A lower bound on the ²P° energy of Rb²⁸⁺, starting from three moments of the distance between electrons

In Rb²⁸⁺, N = 9 electrons move around a fixed nucleus of charge Z = 37. In atomic units their nonrelativistic Hamiltonian is H = Σ h_i + Σ 1/r_ij, with h = −½∇² − Z/r and the second sum over the 36 pairs. We bound E, the lowest energy with total spin S = 1/2, orbital angular momentum L = 1 and odd parity, in the continuum and not just in a basis set. H conserves those and the z components of S and L, so we fix them all. States and levels of H always mean those of this sector. Working is shown rounded, but the final bounds have been verified in interval arithmetic from the exact integrals. Bounds on E are rounded outwards, and the windows between them come from the printed numbers. Some other working uses unrounded values, so its last digits may not match, and a number printed as zero may only be small.

Shells and pairs
The levels of h are −Z²/2n², which is −684.5 for the K shell (1s) and −171.125 for the L shell (2s and 2p). Call everything orthogonal to them external, or X. There h ≥ −Z²/18 = −76.1. The lowest occupation of the shells is K²L⁷, with a one-electron energy of −(15/8)Z² = −2566.875. Its only ²P° term comes from the configuration 1s² 2s² 2p⁵.

The mean of any function of r₁₂ in a pair state is a combination of the direct and exchange radial integrals F^k and G^k of its k-th Legendre component. For Z = 1 these are:
integral | r₁₂ | 1/r₁₂ | 1/r₁₂²
F⁰(1s,1s) | 35/16 | 5/8 | 2/3
F⁰(1s,2s) | 1007/162 | 17/81 | 0.09007
G⁰(1s,2s) | −896/19683 | 16/729 | 512/10935
F⁰(1s,2p) | 2549/486 | 59/243 | 0.08833
G¹(1s,2p) | −896/2187 | 112/2187 | 256/3645
F⁰(2s,2s) | 2167/256 | 77/512 | 4/105
F⁰(2s,2p) | 2001/256 | 83/512 | 17/420
G¹(2s,2p) | −837/256 | 45/512 | 3/56
F⁰(2p,2p) | 1815/256 | 93/512 | 11/210
F²(2p,2p) | −165/256 | 45/512 | 2/21

They scale as 1/Z, Z and Z². Here are the pair states at Z = 37, with the mean number of pairs that the ²P° term has in each.
pair | number | integrals | ⟨r₁₂⟩ | ⟨1/r₁₂⟩ | ⟨1/r₁₂²⟩
1s² ¹S | 1 | F⁰ | 0.05912 | 23.12 | 912.7
1s2s ¹S | 1 | F⁰ + G⁰ | 0.1668 | 8.578 | 187.4
1s2s ³S | 3 | F⁰ − G⁰ | 0.1692 | 6.953 | 59.20
1s2p ¹P° | 5/2 | F⁰ + (1/3)G¹ | 0.1381 | 9.615 | 153.0
1s2p ³P° | 15/2 | F⁰ − (1/3)G¹ | 0.1454 | 8.352 | 88.87
2s² ¹S | 1 | F⁰ | 0.2288 | 5.564 | 52.15
2s2p ¹P° | 5/2 | F⁰ + (1/3)G¹ | 0.1818 | 7.082 | 79.86
2s2p ³P° | 15/2 | F⁰ − (1/3)G¹ | 0.2407 | 4.914 | 30.97
2p² ¹S | 2/3 | F⁰ + (2/5)F² | 0.1846 | 8.021 | 123.9
2p² ³P | 6 | F⁰ − (1/5)F² | 0.1951 | 6.070 | 45.63
2p² ¹D | 10/3 | F⁰ + (1/25)F² | 0.1909 | 6.851 | 76.92
The pairs 2s² ¹S and 2p² ¹S have the same symmetry. The element between them, −G¹(2s,2p)/√3, is 0.05102 for r₁₂ and −1.878 for 1/r₁₂.

The upper bound
Summed over the pairs, the repulsion is 23.12 + 8.578 + 3·6.953 + (5/2)·9.615 + (15/2)·8.352 + 5.564 + (5/2)·7.082 + (15/2)·4.914 + (2/3)·8.021 + 6·6.070 + (10/3)·6.851 = 264.0, so the hydrogenic state has the energy −2302.9. With Z − q in place of Z in its orbitals, it has −(15/8)(Z² − q²) + 7.134(Z − q). That is least at q = 1.90, and gives E ≤ −2309.6. Hydrogenic orbitals with the separate charges 36.6 for 1s, 34.9 for 2s and 33.4 for 2p, made orthogonal in order of n, give E ≤ −2313.2.

A first lower bound
Bazley's inequality says that 1/r₁₂ ≥ Π(Π r₁₂ Π)⁻¹Π for any projector Π on pair states. For each pair we may choose Π according to where the other electrons are, since that commutes with everything that acts on the pair. Take Π to project on the KK, KL or LL pair states, whichever makes the number of K electrons 2. The resulting Hamiltonian conserves the occupation of the shells. With two K electrons, each pair within the K and L shells keeps a repulsion of 1/⟨r₁₂⟩. The exception is 2s² ¹S with 2p² ¹S, whose 2 × 2 matrix has to be inverted. That gives them 4.658 and 5.771, with −1.287 between them. All other pairs keep nothing.

In K²L⁷ the repulsion kept is 16.91 + 5.996 + 3·5.909 + (5/2)·7.243 + (15/2)·6.876 + 4.658 + (5/2)·5.501 + (15/2)·4.154 + (2/3)·5.771 + 6·5.126 + (10/3)·5.238 = 211.9, which gives an energy of −2354.9. In K²L⁶X, the K and L electrons must have spin 0 or 1. Of such terms, 1s² 2s² 2p⁴ ³P keeps the least repulsion, 16.91 + 5.996 + 3·5.909 + 2·7.243 + 6·6.876 + 4.658 + 2·5.501 + 6·4.154 + (1/3)·5.771 + 4·5.126 + (5/3)·5.238 = 168.1. In the same way, each other occupation that occurs in the sector has a floor under its energy.
occupation | one-electron energy ≥ | lowest term | repulsion kept | floor
K²L⁶X | −2471.8 | 1s² 2s² 2p⁴ ³P | 168.1 | −2303.7
K²L⁵X² | −2376.7 | 1s² 2s² 2p³ ⁴S° | 129.4 | −2247.3
KL⁷X | −1958.4 | – | 0 | −1958.4
KL⁶X² | −1863.4 | – | 0 | −1863.4
L⁸X | −1445.1 | – | 0 | −1445.1
L⁷X² | −1350.0 | – | 0 | −1350.0
Of the remaining occupations that symmetry doesn't rule out, K²L⁴X³ has the lowest floor, −2185.5.
Every floor is higher, so E ≥ −2355.0.

Spending the spare energy
The other occupations have energy to spare, and we can trade it for more repulsion in the lowest one. Write V = 1/r₁₂, W = Π(Π r₁₂ Π)⁻¹Π and Q = 1 − Π. Bazley's inequality loses Δ = ΠVΠ − W. For any operator Y, expanding (1 − r₁₂Y)†V(1 − r₁₂Y) ≥ 0 gives V ≥ Y + Y† − Y†r₁₂Y. With Y = (1 − τ)W + τVΠ, that is V ≥ ΠVΠ − (1 − τ)²Δ + τ(QVΠ + ΠVQ). The last term takes the pair out of Π, and we remove it by completing a square with any κ > 0:
V ≥ ΠVΠ − (1 − τ)²Δ − τ²σ²/κ − κQ, where σ² = ΠV²Π − (ΠVΠ)².
The best τ is Δκ/(Δκ + σ²), which recovers τΔ. In return, a pair that is outside Π now attracts with strength κ. We use this only where the other electrons' shells are those of K²L⁷ less a pair in Π, with its own κ and τ for KK, KL and LL pairs, and keep Bazley's inequality elsewhere.

For example, 1s2p ³P° has Δ = 8.352 − 1/0.1454 = 1.48 and σ² = 88.87 − 8.352² = 19.1. For small κ a class of pairs recovers about κΔ²/σ². Q can be divided as well. Let a pair with both electrons external pay κ′ in place of κ. If σ′² is the share of σ² that comes from such states, then σ²/κ becomes (σ² − σ′²)/κ + σ′²/κ′. Finding σ′² takes further exact integrals, beyond the three moments. Summed over the pairs:
pairs | Δ | σ² | σ′² | Δ²/σ²
KK | 6.21 | 378 | 262 | 0.10
KL | 22.7 | 441 | 163 | 1.2
LL | 23.1 | 333 | 190 | 1.6

Each other occupation pays for every pair whose removal leaves the same shells as removing a pair from K²L⁷. Its spare energy, the height of its floor above −2354.9, has to cover both that payment and the gain in the bound.
occupation | spare energy | payment
K²L⁶X | 51.2 | 2κ_KL + 6κ_LL
K²L⁵X² | 107.6 | κ′_LL
KL⁷X | 396.5 | κ_KK + 7κ_KL
KL⁶X² | 491.6 | κ′_KL
L⁸X | 909.9 | 8κ_KK
L⁷X² | 1005 | κ′_KK

The occupation with the least to spare for each payment is K²L⁶X. A unit of its spare energy buys at first 1.2/2 = 0.59 from KL pairs or 1.6/6 = 0.27 from LL pairs, if κ′ = κ. It pays nothing for KK pairs, so only the other occupations limit κ_KK. We optimize the prices in several forms, to two digits, and note which occupation has the least left over.
form | κ_KK | κ_KL | κ_LL | κ′_KK | κ′_KL | κ′_LL | least left over | gain
all equal | 5 | 5 | 5 | 5 | 5 | 5 | K²L⁶X | 11.1
only KK pairs | 110 | 0 | 0 | 110 | 0 | 0 | L⁸X | 4.0
only KK and KL pairs | 110 | 18 | 0 | 110 | 18 | 0 | K²L⁶X | 14.9
only KK and LL pairs | 110 | 0 | 6.6 | 110 | 0 | 6.6 | K²L⁶X | 11.3
κ′ = κ in each class | 110 | 12 | 1.8 | 110 | 12 | 1.8 | K²L⁶X | 15.2
all free | 110 | 8.5 | 2.3 | 980 | 470 | 87 | K²L⁶X | 20.4

The proof
KK pairs: σ²/κ is 116/110 + 262/980 = 1.32, so take τ = 0.82 ≈ 6.21/(6.21 + 1.32). The loss is 0.18²·6.21 + 0.82²·1.32 = 1.09.
KL pairs: σ²/κ is 278/8.5 + 163/470 = 33.0, so take τ = 0.41 ≈ 22.7/(22.7 + 33.0). The loss is 0.59²·22.7 + 0.41²·33.0 = 13.5.
LL pairs: σ²/κ is 143/2.3 + 190/87 = 64.4, so take τ = 0.26 ≈ 23.1/(23.1 + 64.4). The loss is 0.74²·23.1 + 0.26²·64.4 = 17.0.
So K²L⁷ keeps a repulsion of 264.0 − 31.6 = 232.4, for an energy of −2334.5. After paying, the lowest other floors are −2303.7 − 2·8.5 − 6·2.3 = −2334.5 for K²L⁶X, −2247.3 − 87 = −2334.3 for K²L⁵X² and −1863.4 − 470 = −2333.4 for KL⁶X².

Result
−2334.5 ≤ E ≤ −2313.2. The window of 21.3 is 8.1% of the hydrogenic state's repulsion, where Bazley's inequality alone left 41.8.